Bounding an observable with 2-RDM conditions: 5 electrons in 7 orbitals of the radical B[C]=O

The radical CH₂BO (SMILES B[C]=O). Bond lengths in Å: B–C 1.44; C–O 1.16; B–H5 1.17. We keep 5 electrons in 7 localized ROHF/6-31G* orbitals of the doublet, and freeze the other 16. Filled in the mean field: 1 = π(C–O), 2 = σ(B–H5). Half filled: 3 = p(B) + p(C) − p(O). Empty: 4 = π*(B–C), 5 = σ*(B–H5), 6 = outer π(C–O), 7 = outer σ(B–H5). Outer orbitals lie beyond the valence shells.

H = Σ h_pq E_pq + ½ Σ (pq|rs)(E_pq E_rs − δ_qr E_ps), where E_pq = a_p†a_q + b_p†b_q, and a and b annihilate up and down electrons. Our bounds are for this finite model, defined by these rounded integrals, with h_pq = h_qp, (pq|rs) = (qp|rs) = (rs|pq) and all others zero. Repulsion integrals under 12 were replaced by their mean field. All energies are in millihartree.
h11 = −1981, h22 = −1899, h33 = −1602, h44 = −1392, h55 = −1063, h66 = −569, h77 = −849, h13 = 3, h14 = −16, h16 = 154, h25 = −39, h27 = 178, h34 = 73, h36 = −62, h46 = 25, h57 = 111
(11|11) = 632, (11|22) = 192, (11|33) = 370, (11|44) = 369, (11|55) = 195, (11|66) = 536, (11|77) = 181, (22|22) = 627, (22|33) = 308, (22|44) = 338, (22|55) = 593, (22|66) = 181, (22|77) = 483, (33|33) = 395, (33|44) = 399, (33|55) = 317, (33|66) = 329, (33|77) = 271, (44|44) = 430, (44|55) = 346, (44|66) = 322, (44|77) = 292, (55|55) = 607, (55|66) = 184, (55|77) = 461, (66|66) = 494, (66|77) = 171, (77|77) = 408
(13|13) = 82, (14|14) = 63, (16|16) = 95, (23|23) = 13, (24|24) = 21, (25|25) = 139, (27|27) = 91, (34|34) = 113, (36|36) = 34, (45|45) = 18, (46|46) = 33, (57|57) = 44
(11|13) = −102, (11|14) = 47, (11|16) = −122, (11|25) = 20, (11|34) = −143, (11|36) = 50, (11|46) = −56, (22|13) = 38, (22|25) = −49, (22|27) = −144, (22|34) = 82, (22|46) = 13, (33|13) = 24, (33|14) = −21, (33|16) = −52, (33|25) = 49, (33|27) = −34, (33|34) = −24, (44|13) = 33, (44|14) = −34, (44|16) = −53, (44|25) = 56, (44|27) = −45, (44|34) = −18, (44|36) = −15, (44|46) = 14, (55|13) = 40, (55|16) = −12, (55|25) = −57, (55|27) = −133, (55|34) = 84, (55|36) = −13, (55|46) = 13, (66|13) = −86, (66|14) = 45, (66|16) = −90, (66|25) = 18, (66|34) = −114, (66|36) = 39, (66|46) = −47, (77|13) = 31, (77|25) = −29, (77|27) = −85, (77|34) = 60
(13|14) = −65, (13|16) = 42, (13|34) = 22, (13|36) = −41, (13|46) = 42, (14|16) = −33, (14|34) = 12, (14|36) = 35, (14|46) = −37, (16|34) = 37, (16|36) = −35, (16|46) = 30, (23|24) = 15, (23|45) = 13, (24|35) = 13, (24|45) = 17, (25|34) = 20, (25|57) = −50, (27|34) = −21, (35|45) = 14, (36|46) = −32

We want two-sided bounds on A = n4 + n5 + n6 + n7, the number of electrons excited into π*(B–C), σ*(B–H5), outer π(C–O) and outer σ(B–H5), in the lowest doublet. Which conditions matter for it? The variational 2-RDM (two-electron reduced density matrix) lower bound, or bootstrap, is a semidefinite program. Its unknowns are the one- and two-body moments (expectation values), and it minimizes ⟨H⟩ under conditions that the true state meets. The moments that it finds, the minimizer, need not be those of any state. They can be taken real, and averaged over spin rotations and the changes of orbitals' signs that leave H unchanged. For an open shell, averaging over rotations makes the program smaller but the bound weaker. We start with the sum rules ⟨N⟩ = 5, ⟨E_pq N⟩ = 5⟨E_pq⟩ and ⟨S²⟩ = ¾, and with ⟨O†O⟩ ≥ 0 for every O that removes two electrons (the P condition), adds two (Q) or moves one (G). To bound A, we minimize ⟨A⟩ or ⟨−A⟩ instead, with the ceiling ⟨H⟩ ≤ −6109.59, which is just above the energy of CISD (up to two electrons moved from 2210000). We build several such CI states with the help of the exact eigenvector, and pick one with a small error. At each step we try further conditions, going on to larger ones, up to a limit, if none gains much. We shortlist them by their results, and from that list keep the cheapest that narrows the range at least three quarters as much as the best. Tables also give the gain in the energy bound.

For orbital 1, say, α1 = a1†a1, β1 = b1†b1, α1′ = 1 − α1, n1 = E11, m1 = 2 − n1, S1 is its spin, and z1 and s1 project on zero and single occupation. A configuration lists the number of electrons in each orbital. We compare with a trial state, here the lowest doublet eigenvector, at −6110.171. Its main configurations, with their weights rounded down, are 2210000 97.3%, 2010200 0.63%, 0221000 0.37%, 0212000 0.28%, 2010002 0.23%, 1210010 0.15%. Numbers are computed in floating point unless they are called proved. Proved bounds are rounded outwards. Unproved energies and gains can be off by 1 in their last digit, as we round them so that they add up. Working uses the printed numbers, an expectation value given without working uses the unrounded moments, and a 0 may be a small number rounded.

The trial state has ⟨A⟩ = 0.0419. Adding λA to H, made Hermitian, would change its energy by λ⟨A⟩ − ½χλ² to second order, with χ = 0.107 per hartree. So actual states with a small extra energy g can shift ⟨A⟩ by about √(2χg). P, Q and G bound the energy by −6114.566, which is g = 4.976 below the ceiling, and that suggests a range of ±0.0326. Diagonalizing H + λA for all λ shows that actual doublet states within that g shift it by −0.0258 and +0.0412 at most.

Step 1. The range is 0.0204 to 0.0999, a width of 0.0795. We always look at the end that is further from the trial state's value. Here that is the upper end, the minimizer of ⟨−A⟩. We show a few of the moments, rounded, in units of 10⁻⁴. We mostly pick ones that differ a lot from the trial state's, or that A or a test below depends on.
moment | meaning | trial state | minimizer
n4 | electrons in π*(B–C) | 154 | 515
n5 | electrons in σ*(B–H5) | 136 | 250
n6 | electrons in outer π(C–O) | 73 | 125
z2 | σ(B–H5) empty | 94 | 188
S2·S3 | spin correlation of σ(B–H5) and orbital 3 | 0 | 38
E43 | an electron from orbital 3 to π*(B–C) | 113 | 417
E52² | a pair from σ(B–H5) to σ*(B–H5) | −1596 | −2047
Against the trial state, the minimizer changes the terms of H that move no electrons by +40.28. Among the others, it saves most on moving a pair from σ(B–H5) to σ*(B–H5) (−6.27), then a pair from π(C–O) to π*(B–C) (−4.04), then two electrons from π(C–O) to orbital 3 and π*(B–C) (−3.83).

In the first two steps we search separately for broken equations ⟨[H, E_pq]⟩ = 0, and may reserve a numbered test for one of them, even if other kinds of test promise more. To find the other numbered tests, we scan thousands of simple inequalities at the minimizer, and pick a few that it breaks, favouring short ones with a large estimated gain.

(1) An eigenstate's energy doesn't change to first order when π*(B–C) is rotated into orbital 3, so ⟨[H, E34]⟩ = 0. We write out the commutator's largest terms, with the moments as plain numbers, and add the others last.
⟨[H, E34]⟩ = ⟨−24 s3 + 23 − 509 E43 − 65 E41² + 230 E43m3 + 110.5 m1n4 − 77 E31E63 + …⟩ = −24(0.973) + 23 − 509(0.0417) − 65(−0.1698) + 230(0.0451) + 110.5(0.0681) − 77(0.0743) + (−8.58) ≈ −6.94, which is impossible.

(2) While σ(B–H5) holds one electron, the other orbitals have spin 0 or 1, to make ½ in all. Then S2·S = ½(S² + S2² − (S − S2)²) is ¾ or −¼. So S2·S ≤ ¾ s2.
⟨S2·S⟩ = ⟨¾ s2 + S1·S2 + S2·S3 + S2·S4 + S2·S5 + S2·S6 + S2·S7⟩ = ¾(21) + 0 + 38 + 25 + (−2) + (−8) + (−6) ≈ 63
⟨¾ s2 − S2·S⟩ = ¾(21) − 63 ≈ −47, which is impossible. The trial state gives 4.6.

Erdahl's T2 condition is ⟨O†O + OO†⟩ ≥ 0 for any sum O of products of a creator followed by two annihilators. The three-body terms cancel. T2′ extends T2 by letting each of its two squares add its own single annihilators, on any of the same orbitals, to O.
(3) This tests the amplitude for moving an electron from orbital 3 to π*(B–C) with the T2′ operators u = b2†a2b3, v = b2†a2b4 and w = α2′a4, writing (u,v) for ⟨u†v + vu†⟩.
(u,u) = ⟨α2β2′β3 + α2′β2β3′⟩ = ⟨α2′ − α2′β2′ − α2′β3 + β2′β3⟩ = 199 − 188 − 90 + 65 = −14, which is already impossible
(v,v) = ⟨α2β2′β4 + α2′β2β4′⟩ = ⟨α2′ − α2′β2′ − α2′β4 + β2′β4⟩ = 199 − 188 − 110 + 93 = −6, which is already impossible
(w,w) = ⟨α2′α4 + α2′α4′⟩ = ⟨α2′⟩ = 199
(u,v) = ⟨−b4†b3α2′ + b4†b3β2′⟩ = −28 + 8 = −20
(u,w) = ⟨−a4†b2†b3a2⟩ = 20
(v,w) = ⟨−a2†b4†b2a4⟩ = 16
For O = 6u + 5v − w, (O,O) = 36(−14) + 25(−6) + 199 + 60(−20) − 12(20) − 10(16) = −2055, which is impossible. The trial state gives 432.

Braces limit O to some orbitals. Three sets in braces give the orbitals for each of O's three factors. Doublet or quartet limits O to that spin. We can ask that a few orbitals have a positive reduced density matrix, with only the electron numbers and spins that the other orbitals can complete. Its higher moments are new unknowns, shared with any other condition on those orbitals. The Brillouin conditions are ⟨[H, E_pq]⟩ = 0, which holds in any eigenstate.
A condition's cost is its number of Lagrange multipliers: one for an equation or inequality, and r(r + 1)/2 for each spin block with r rows, which makes 3724 for P, Q and G.
To search for good orbitals for a type of condition, we estimate the gains of many choices for the end that we look at, solve with up to three of the most promising, and list the best for that end. Other candidates may just take the orbitals of a numbered test. In all we solve with 13 conditions, and list 7.
condition | cost | energy gain | least ⟨A⟩ | greatest ⟨A⟩ | width
(3) alone | 1 | 0.094 | 0.0205 | 0.0989 | 0.0784
(1) alone | 1 | 0.000 | 0.0204 | 0.0995 | 0.0791
(2) alone | 1 | 0.056 | 0.0204 | 0.0991 | 0.0787
Brillouin conditions | 21 | 0.000 | 0.0204 | 0.0993 | 0.0789
density matrix of {1,3,4} | 104 | 0.859 | 0.0215 | 0.0889 | 0.0674
quartet T2 on {1,3,4,6} | 300 | 1.399 | 0.0227 | 0.0876 | 0.0649
T2′ on {1,3,4}†{1,3}{3,4} | 423 | 0.427 | 0.0210 | 0.0960 | 0.0750
The Brillouin conditions close 0% of the energy gap, and 1% of the range. We keep the density matrix of {1,3,4}.

Step 2. We look at the upper end, the minimizer of ⟨−A⟩.
moment | meaning | trial state | minimizer
n4 | electrons in π*(B–C) | 154 | 406
n5 | electrons in σ*(B–H5) | 136 | 251
n6 | electrons in outer π(C–O) | 73 | 125
z2 | σ(B–H5) empty | 94 | 182
m1n4 | holes in π(C–O) times electrons in π*(B–C) | 237 | 548

(4) X = α3 + α4 + α6 − α1′ takes integer values, so X(X − 1) ≥ 0.
⟨½X(X − 1)⟩ = ⟨α1′ − α1′α3 − α1′α4 − α1′α6 + α3α4 + α3α6 + α4α6⟩ = 220 − 138 − 137 − 56 + 65 + 15 + 11 = −20, which is impossible. The trial state gives 1.9.

(5) The spin of π*(B–C) can couple to σ(B–H5) only while that holds one electron, and S2·S4 is −¾ in a singlet and ¼ in a triplet. So S2·S4 ≤ ¼ s2.
⟨¼ s2 − S2·S4⟩ = ¼(16) − 26 = −22, which is impossible. The trial state gives 1.6.

T1 is like T2, but for products of three annihilators.
We solve with 27 conditions, and list 10. From a long list like this one we also drop some at random, but never the best of all for that end.
condition | cost | energy gain | least ⟨A⟩ | greatest ⟨A⟩ | width
(4) alone | 1 | 0.171 | 0.0216 | 0.0872 | 0.0656
(5) alone | 1 | 0.027 | 0.0215 | 0.0885 | 0.0670
density matrix of {2,4} | 15 | 0.027 | 0.0215 | 0.0885 | 0.0670
Brillouin conditions | 21 | 0.002 | 0.0216 | 0.0882 | 0.0666
quartet T2 on {1,3,6}†{1,4,5,6}{3,4,5,6} | 465 | 0.507 | 0.0223 | 0.0851 | 0.0628
T2′ on {2,3,4,5,6}†{2}{2,3,4} | 685 | 0.472 | 0.0222 | 0.0846 | 0.0624
T1 on {1,4,6}{1,3,4,5}{3,4,5,6} | 796 | 0.912 | 0.0227 | 0.0791 | 0.0564
density matrix of {1,3,4,6} | 847 | 1.564 | 0.0243 | 0.0743 | 0.0500
T1 on {1,3,4,6,7} | 875 | 0.915 | 0.0226 | 0.0790 | 0.0564
quartet T2 on {2,4,5,6}†{1,3,4,5}{2,3,4,5,6} | 1596 | 0.426 | 0.0221 | 0.0846 | 0.0625
We keep the density matrix of {1,3,4,6}.

Step 3. We look at the upper end, the minimizer of ⟨−A⟩.
moment | meaning | trial state | minimizer
n4 | electrons in π*(B–C) | 154 | 312
n5 | electrons in σ*(B–H5) | 136 | 232
n6 | electrons in outer π(C–O) | 73 | 99
z2 | σ(B–H5) empty | 94 | 157
m1m2 | holes in π(C–O) times holes in σ(B–H5) | 5 | 356

(6) This tests the amplitude for moving two electrons from σ(B–H5) and orbital 3 to π*(B–C) and σ*(B–H5) with the T2 operators u = b2†a2a5, v = b2†a2a7 and w = b4†a2a3.
(u,u) = ⟨α2β2′α5 + α2′β2α5′⟩ = ⟨α2′ − α2′β2′ − α2′α5 + β2′α5⟩ = 165 − 157 − 116 + 114 = 6
(v,v) = ⟨α2β2′α7 + α2′β2α7′⟩ = ⟨α2′ − α2′β2′ − α2′α7 + β2′α7⟩ = 165 − 157 − 50 + 45 = 3
(w,w) = ⟨α2α3β4′ + α2′α3′β4⟩ = ⟨α3 − α2′α3 + α2′β4 − α3β4⟩ = 4998 − 66 + 82 − 76 = 4938
(u,v) = ⟨−a7†a5α2′ + a7†a5β2′⟩ = −(−29) + (−26) = 3
(u,w) = ⟨−a5†b4†b2a3⟩ = 268
(v,w) = ⟨−a7†b4†b2a3⟩ = −149
For O = 15u − 11v − w, (O,O) = 225(6) + 121(3) + 4938 − 330(3) − 30(268) + 22(−149) = −5657, which is impossible. The trial state gives 3468.

(7) W = S2·S7 − S2·S4 vanishes unless σ(B–H5) has an unpaired electron. If only orbital 7 has one too, W ≥ −¾, and if only 4 has, W ≥ −¼. If both have, W is 0 in the quartet and ±½√3 in the doublets. So, rounding down, W ≥ −⅞ s2.
⟨⅞ s2 + S2·S7 − S2·S4⟩ = ⅞(15) + (−8) − 20 ≈ −14.9, which is impossible. The trial state gives 4.6.

We solve with 12 conditions, and list 8.
condition | cost | energy gain | least ⟨A⟩ | greatest ⟨A⟩ | width
(6) alone | 1 | 0.153 | 0.0244 | 0.0725 | 0.0481
(6) with any coefficients | 6 | 0.198 | 0.0248 | 0.0725 | 0.0477
Brillouin conditions | 21 | 0.000 | 0.0244 | 0.0735 | 0.0491
density matrix of {2,4,7} | 104 | 0.137 | 0.0246 | 0.0730 | 0.0484
(7) for every choice of orbitals | 210 | 0.030 | 0.0244 | 0.0740 | 0.0496
quartet T1 on {1,2,3,4,5,7} | 210 | 0.000 | 0.0243 | 0.0743 | 0.0500
T1 on {2,4,5}{2,5,7}{3,4,5,7} | 650 | 0.492 | 0.0253 | 0.0690 | 0.0437
density matrix of {2,3,4,5} | 847 | 1.002 | 0.0269 | 0.0643 | 0.0374
We keep the density matrix of {2,3,4,5}.

Step 4. We look at the upper end, the minimizer of ⟨−A⟩.
moment | meaning | trial state | minimizer
n4 | electrons in π*(B–C) | 154 | 250
n5 | electrons in σ*(B–H5) | 136 | 205
n6 | electrons in outer π(C–O) | 73 | 95
m1m2 | holes in π(C–O) times holes in σ(B–H5) | 5 | 194
m2n5 | holes in σ(B–H5) times electrons in σ*(B–H5) | 266 | 390

(8) X = α4 + α5 + α7 − α2′ takes integer values, so X(X − 1) ≥ 0.
⟨½X(X − 1)⟩ = ⟨α2′ − α2′α4 − α2′α5 − α2′α7 + α4α5 + α4α7 + α5α7⟩ = 145 − 30 − 98 − 46 + 1 + 21 + 3 = −4, which is impossible. The trial state gives 0.9.

A triangle inequality says that the probabilities of an occupation pattern on three spin orbitals and of its opposite have a nonnegative sum.
We solve with 27 conditions, and list 10.
condition | cost | energy gain | least ⟨A⟩ | greatest ⟨A⟩ | width
(8) alone | 1 | 0.008 | 0.0269 | 0.0642 | 0.0373
Brillouin conditions | 21 | 0.003 | 0.0270 | 0.0638 | 0.0368
T2 on {2,5,7}†{4}{2,5,7} | 216 | 0.064 | 0.0272 | 0.0638 | 0.0366
density matrices of {1,5,7}, {2,5,6}, {2,5,7} and {4,5,7} | 416 | 0.185 | 0.0275 | 0.0622 | 0.0347
all triangle inequalities | 728 | 0.000 | 0.0269 | 0.0643 | 0.0374
density matrix of {2,4,5,7} | 847 | 0.233 | 0.0276 | 0.0616 | 0.0340
quartet T2 on {2,3,4,5,7}†{2,5,6,7}{4,5,6,7} | 1275 | 0.096 | 0.0272 | 0.0632 | 0.0360
T2′ on {2,4,5,7} | 2928 | 0.101 | 0.0272 | 0.0631 | 0.0359
all of T1 | 6958 | 0.148 | 0.0273 | 0.0625 | 0.0352
T2′ on {2,4,5,6,7}†{2,5,7}{2,4,5,6,7} | 7705 | 0.139 | 0.0273 | 0.0627 | 0.0354
We keep the density matrices of {1,5,7}, {2,5,6}, {2,5,7} and {4,5,7}.

Step 5. We look at the upper end, the minimizer of ⟨−A⟩.
moment | meaning | trial state | minimizer
m1 | holes in π(C–O) | 247 | 360
n4 | electrons in π*(B–C) | 154 | 241
n5 | electrons in σ*(B–H5) | 136 | 199
n6 | electrons in outer π(C–O) | 73 | 94
E52² | a pair from σ(B–H5) to σ*(B–H5) | −1596 | −1883

We solve with 21 conditions, and list 10.
condition | cost | energy gain | least ⟨A⟩ | greatest ⟨A⟩ | width
Brillouin conditions | 21 | 0.001 | 0.0275 | 0.0618 | 0.0343
density matrices of {1,2,3}, {1,2,4}, {1,2,5} and {1,2,6} | 416 | 0.042 | 0.0276 | 0.0616 | 0.0340
T2 on {1,2,3} | 423 | 0.000 | 0.0275 | 0.0622 | 0.0347
density matrix of {1,3,4,7} | 847 | 0.124 | 0.0278 | 0.0607 | 0.0329
doublet T2 on {2,7}†{2,3,4,6}{1,2,3,4,6} | 1176 | 0.029 | 0.0275 | 0.0617 | 0.0342
quartet T2 on {2,3,4,6}†{1,4,5,6,7}{2,4,5,6,7} | 1830 | 0.014 | 0.0275 | 0.0620 | 0.0345
T2′ on {2,3,4,5,6,7}†{1,2,3}{1,3,4} | 5517 | 0.386 | 0.0293 | 0.0588 | 0.0295
quartet T2 on {3,4,5,6,7}†{1,3,4,5,6,7}{2,3,4,5,6,7} | 5565 | 0.059 | 0.0277 | 0.0616 | 0.0339
all of T1 | 6958 | 0.100 | 0.0277 | 0.0608 | 0.0331
T2 on {1,2,3,4,6,7}†{1,3,4,6}{1,3,4,6,7} | 12270 | 0.160 | 0.0281 | 0.0607 | 0.0326
We keep T2′ on {2,3,4,5,6,7}†{1,2,3}{1,3,4}.

For comparison, we add whole conditions to P, Q and G in place of ours.
condition | cost | energy gap | width | width with the Brillouin conditions too
all of T1 | 6958 | 1.845 | 0.0477 | 0.0470
all of T2′ | 74781 | 0.075 | 0.0241 | 0.0238

For the member of the multiplet with Sz = S, which S₊ annihilates, instead of the average over rotations, P, Q and G alone would cost 10675 and leave an energy gap of 1.202.

For the conditions that we kept, the Lagrange multipliers write A and −A as constants plus terms with nonnegative expectation values (sum-of-squares certificates, too long to print). Rounding them and the trial state, checking in exact arithmetic and rounding the result outwards proves 0.0292 ≤ ⟨A⟩ ≤ 0.0589.